A ladder of bounds on the lowest ¹A₁′, ³E′ and ¹E′ levels of two electrons on six charges 1/3 (triangle with its midpoints, R = 5 bohr)

Two electrons move in the continuum around fixed point charges: X(1), X(2) and X(3) form an equilateral triangle of side 2R, and X(4), X(5) and X(6) are the midpoints of the sides opposite them, in that order, where R = 5. In atomic units Ĥ = h₁ + h₂ + 1/r₁₂, with h = −∇²/2 − (1/3)/r_X(1) − (1/3)/r_X(2) − (1/3)/r_X(3) − (1/3)/r_X(4) − (1/3)/r_X(5) − (1/3)/r_X(6). Energies omit the Coulomb energy among the centres, 9·(1/9)/5 + 3·(1/9)/8.66 + 3·(1/9)/10 ≈ 0.272. The point group is D3h, with X(1) at (5.77, 0, 0) and X(4) at (−2.89, 0, 0) and the others placed by symmetry. In each of the sectors ¹A₁′ (totally symmetric), ³E′ (transforming like x) and ¹E′, the levels are E₀ ≤ E₁ ≤ …, with each multiplet counted once. Enclose E₀.

Bounds are rounded outwards (lower ones and ρ down, upper ones up). Percentage gaps come from the printed numbers.

The simplest bound unites the centres. With the hydrogen-like g_A = −∇²/2 − 2/r_A, h = (1/6)g_X(1) + (1/6)g_X(2) + (1/6)g_X(3) + (1/6)g_X(4) + (1/6)g_X(5) + (1/6)g_X(6), so dropping the repulsion and filling each g's shells gives at least −4 for singlets (1s²) and −2.5 for triplets (1s 2s). The states of h below −0.094 are counted by the eigenvalues above 1 of its Birman–Schwinger kernel. Expanding that in 1224 Sturmians, with a bound on the rest, shows that eigenvalue number 29 is at most 0.973, so there are only 28: 6×a₁′ + 6×e′ + 3×a₂″ + 3×e″ + a₂′. Gaussian orbitals |i⟩ approximate those, and 2×a₁′ + e′ + e″ more allow for correlation. Bounds on their residuals prove h ≥ Σ eᵢ|i⟩⟨i| − 0.094(1 − P), where P projects on all 34. These are the main ones used below, with their radius about the centre of charge, their mean inverse distance from each kind of centre (which shows where they sit) and their e:

orbital | √⟨r²⟩ | ⟨1/r_X(1)⟩ | ⟨1/r_X(4)⟩ | e
1a₁′ | 3.85 | 0.18 | 0.30 | −0.3890
1e′ | 5.21 | 0.20 | 0.24 | −0.3051
2a₁′ | 6.92 | 0.19 | 0.18 | −0.2265
2e′ | 6.4 | 0.19 | 0.21 | −0.2218
3a₁′ | 8.1 | 0.13 | 0.14 | −0.1704
3e′ | 9.5 | 0.12 | 0.14 | −0.1598

¹A₁′ has 8·9/2 (a₁′⊗a₁′) + 7·8/2 (e′⊗e′) + 3·4/2 (a₂″⊗a₂″) + 4·5/2 (e″⊗e″) + 1·2/2 (a₂′⊗a₂′) = 81 configurations. ³E′ has 8·7 (a₁′⊗e′) + 7·6/2 (e′⊗e′) + 7·1 (e′⊗a₂′) + 3·4 (a₂″⊗e″) + 4·3/2 (e″⊗e″) = 102 configurations. ¹E′ has 8·7 (a₁′⊗e′) + 7·8/2 (e′⊗e′) + 7·1 (e′⊗a₂′) + 3·4 (a₂″⊗e″) + 4·5/2 (e″⊗e″) = 113 configurations. Without repulsion a configuration has its bare energy, the sum of its e. A state with an electron outside P is only known to lie above −0.3890 − 0.094 = −0.4830, a ceiling on every bound from these orbitals. Bazley's projection restores part of the repulsion: by Cauchy–Schwarz, 1/r₁₂ is at least the operator that is (Q r₁₂ Q)⁻¹ on a set Q of configurations and 0 elsewhere, so that replacement lowers every level.

Alone in Q, a configuration is lifted by 1/⟨r₁₂⟩, which is less than its true ⟨1/r₁₂⟩, while the others stay at their bare energies. The lowest few are:

sector | configuration | bare | ⟨r₁₂⟩ | bare + 1/⟨r₁₂⟩ | ⟨1/r₁₂⟩
¹A₁′ | (1a₁′)² | −0.3890 − 0.3890 = −0.7780 | 4.984 | −0.58 | 0.259
¹A₁′ | 1a₁′ 2a₁′ | −0.3890 − 0.2265 = −0.6155 | 7.127 | −0.48 | 0.201
¹A₁′ | (1e′)² | −0.3051 − 0.3051 = −0.6102 | 6.505 | −0.46 | 0.224
¹A₁′ | 1a₁′ 3a₁′ | −0.3890 − 0.1704 = −0.5594 | 8.371 | −0.44 | 0.146
³E′ | 1a₁′ 1e′ | −0.3890 − 0.3051 = −0.6941 | 6.938 | −0.55 | 0.164
³E′ | 1a₁′ 2e′ | −0.3890 − 0.2218 = −0.6108 | 7.050 | −0.47 | 0.164
³E′ | 1a₁′ 3e′ | −0.3890 − 0.1598 = −0.5488 | 9.572 | −0.44 | 0.125
³E′ | 1e′ 2a₁′ | −0.3051 − 0.2265 = −0.5316 | 8.615 | −0.42 | 0.143
¹E′ | 1a₁′ 1e′ | −0.3890 − 0.3051 = −0.6941 | 5.018 | −0.49 | 0.260
¹E′ | 1a₁′ 2e′ | −0.3890 − 0.2218 = −0.6108 | 6.823 | −0.46 | 0.198
¹E′ | (1e′)² | −0.3051 − 0.3051 = −0.6102 | 6.768 | −0.46 | 0.193
¹E′ | 1a₁′ 3e′ | −0.3890 − 0.1598 = −0.5488 | 9.484 | −0.44 | 0.144

With Q made of all configurations of the lowest orbitals (18 s in all), each sector's first two levels are bounded as follows:

orbitals | size of Q in ¹A₁′ | E₀ ≥ | E₁ ≥ | size of Q in ³E′ | E₀ ≥ | E₁ ≥ | size of Q in ¹E′ | E₀ ≥ | E₁ ≥
1 | 1 | −0.6155 | −0.6102 | 0 | −0.6941 | −0.6108 | 0 | −0.6941 | −0.6108
3 | 2 | −0.6155 | −0.5801 | 1 | −0.6108 | −0.5500 | 2 | −0.6108 | −0.5488
4 | 3 | −0.6155 | −0.5797 | 1 | −0.6108 | −0.5500 | 2 | −0.6108 | −0.5488
5 | 5 | −0.5826 | −0.5594 | 2 | −0.6108 | −0.5493 | 3 | −0.6108 | −0.5488
9 | 8 | −0.5826 | −0.5594 | 6 | −0.5491 | −0.5488 | 9 | −0.5488 | −0.5096
13 | 18 | −0.5824 | −0.5118 | 16 | −0.5490 | −0.5096 | 20 | −0.5103 | −0.5096
18 | 30 | −0.5822 | −0.4915 | 32 | −0.5488 | −0.5055 | 37 | −0.5102 | −0.5055
28 | 55 | −0.5821 | ceiling | 69 | −0.5486 | ceiling | 78 | −0.5101 | ceiling
31 | 69 | −0.5820 | ceiling | 89 | −0.5484 | ceiling | 99 | −0.5099 | ceiling
34 | 81 | −0.5818 | ceiling | 102 | −0.5483 | ceiling | 113 | −0.5098 | ceiling

For a normalized ψ of K symmetrized correlated Gaussians, λ = ⟨Ĥ⟩ is an upper bound and r = (Ĥ − λ)ψ is the residual. If λ < ρ ≤ E₁, then (Ĥ − E₀)(Ĥ − ρ) ≥ 0, which gives Temple's E₀ ≥ λ − ‖r‖²/(ρ − λ). Even with half its kinetic energy, h is certified to stay above −0.46. So with T the electrons' kinetic energy and any s > 0, Ĥ + c ≥ (T + s)/2 for c = 0.92 + s/2. Dividing the product by Ĥ + c discounts the residual's short wavelengths, and gives the weighted bound E₀ ≥ λ − μ(ρ + c)/(ρ − λ) for a certified μ ≥ 2⟨r|(T + s)⁻¹|r⟩. Both norms are rounded up far enough to cover the rounding of λ.

¹A₁′ has ρ = −0.483, s = 0.2 and c = 1.02:

K | λ | ‖r‖² | μ | Temple's bound | weighted bound | seconds
2 | −0.569 | 0.0182 | 0.0228 | −0.781 | −0.712 | 0.09
4 | −0.5769 | 0.0131 | 0.00763 | −0.717 | −0.6206 | 0.2
8 | −0.5796 | 0.00716 | 0.00198 | −0.6538 | −0.5907 | 0.5
16 | −0.58026 | 0.00442 | 0.000502 | −0.6258 | −0.58304 | 1.3
32 | −0.580443 | 0.00192 | 8.56×10⁻⁵ | −0.6002 | −0.580915 | 4.1
64 | −0.5804714 | 0.000958 | 1.39×10⁻⁵ | −0.59030 | −0.5805480 | 14
128 | −0.58047579 | 0.000351 | 1.52×10⁻⁶ | −0.58408 | −0.58048417 | 53

In the last row ρ − λ = 0.09747579, so the weighted bound subtracts 1.52×10⁻⁶·0.537/0.09747579 ≤ 0.00000838.

³E′ has ρ = −0.483, s = 0.2 and c = 1.02:

K | λ | ‖r‖² | μ | Temple's bound | weighted bound | seconds
2 | −0.534 | 0.0151 | 0.0208 | −0.831 | −0.754 | 0.08
4 | −0.5420 | 0.0135 | 0.0101 | −0.771 | −0.6340 | 0.2
8 | −0.5456 | 0.00908 | 0.00368 | −0.691 | −0.5772 | 0.5
16 | −0.54697 | 0.00517 | 0.000934 | −0.6278 | −0.55482 | 1.2
32 | −0.54730 | 0.00253 | 0.000241 | −0.5867 | −0.54932 | 3.2
64 | −0.547386 | 0.00141 | 3.94×10⁻⁵ | −0.5693 | −0.547715 | 13
128 | −0.5473994 | 0.000566 | 5.31×10⁻⁶ | −0.55619 | −0.5474437 | 53

In the last row ρ − λ = 0.0643994, so the weighted bound subtracts 5.31×10⁻⁶·0.537/0.0643994 ≤ 0.0000443.

¹E′ has ρ = −0.483, s = 0.2 and c = 1.02:

K | λ | ‖r‖² | μ | Temple's bound | weighted bound | seconds
2 | −0.495 | 0.0159 | 0.0205 | −1.82 | −1.413 | 0.09
4 | −0.5004 | 0.0135 | 0.0129 | −1.277 | −0.8986 | 0.2
8 | −0.5058 | 0.0101 | 0.00548 | −0.949 | −0.6349 | 0.4
16 | −0.5079 | 0.00622 | 0.00157 | −0.758 | −0.5418 | 1.1
32 | −0.50857 | 0.00318 | 0.000368 | −0.633 | −0.51630 | 3.2
64 | −0.50870 | 0.00160 | 6.94×10⁻⁵ | −0.5710 | −0.51016 | 13
128 | −0.508730 | 0.000712 | 1.06×10⁻⁵ | −0.5365 | −0.508952 | 49

In the last row ρ − λ = 0.025730, so the weighted bound subtracts 1.06×10⁻⁵·0.537/0.025730 ≤ 0.000222.

Here are the lower bounds together. In brackets is each one's gap to the best upper bound, relative to the ionization energy (the ion's ground energy, from a separate trial function, less this level's upper bound: −0.389 + 0.580 = 0.191 for ¹A₁′, −0.389 + 0.547 = 0.158 for ³E′, −0.389 + 0.508 = 0.119 for ¹E′).

method | ¹A₁′ | ³E′ | ¹E′
united centres | −4 (1790%) | −2.5 (1236%) | −4 (2934%)
bare | −0.7780 (103%) | −0.6941 (93%) | −0.6941 (156%)
Bazley, one configuration | −0.6155 (18%) | −0.6108 (40%) | −0.6108 (86%)
Bazley, 34 orbitals | −0.5818 (0.69%) | −0.5483 (0.57%) | −0.5098 (0.90%)
Temple | −0.58408 (1.9%) | −0.55619 (5.6%) | −0.5365 (23%)
weighted | −0.58048417 (0.0044%) | −0.5474437 (0.028%) | −0.508952 (0.19%)
E₀ ∈ | [−0.58048417, −0.58047579] | [−0.5474437, −0.5473994] | [−0.508952, −0.508730]

³E′ − ¹A₁′ is in [0.03303209, 0.03308477], and the first row whose bound on ³E′ proves that order is "Bazley, 34 orbitals". ¹E′ − ¹A₁′ is in [0.07152379, 0.07175417], and the first row whose bound on ¹E′ proves that order is "Bazley, 34 orbitals". Adding at most 0.272 for the centres puts ¹A₁′ below −0.308, at least 0.196 below separated centres with one 1s electron on a charge 1/3 and one 1s electron on another charge 1/3 (−1/18 − 1/18 = −1/9), which is not the only way to break up. Adding at most 0.272 for the centres puts ³E′ below −0.275, at least 0.163 below separated centres with one 1s electron on a charge 1/3 and one 1s electron on another charge 1/3. The lowest triplet is ³E′, as the same methods give ³A₁′ ≥ −0.4840 and at least −0.4830 in every other sector. The last trial functions have these means, which are not bounds (Σ runs over the electrons, and equivalent centres are averaged):

state | kinetic energy | r₁₂ | 1/r₁₂ | Σ1/r_X(1) | Σ1/r_X(4)
¹A₁′ | 0.152 | 7.42 | 0.156 | 0.371 | 0.518
³E′ | 0.186 | 8.46 | 0.131 | 0.381 | 0.484
¹E′ | 0.192 | 8.66 | 0.132 | 0.387 | 0.446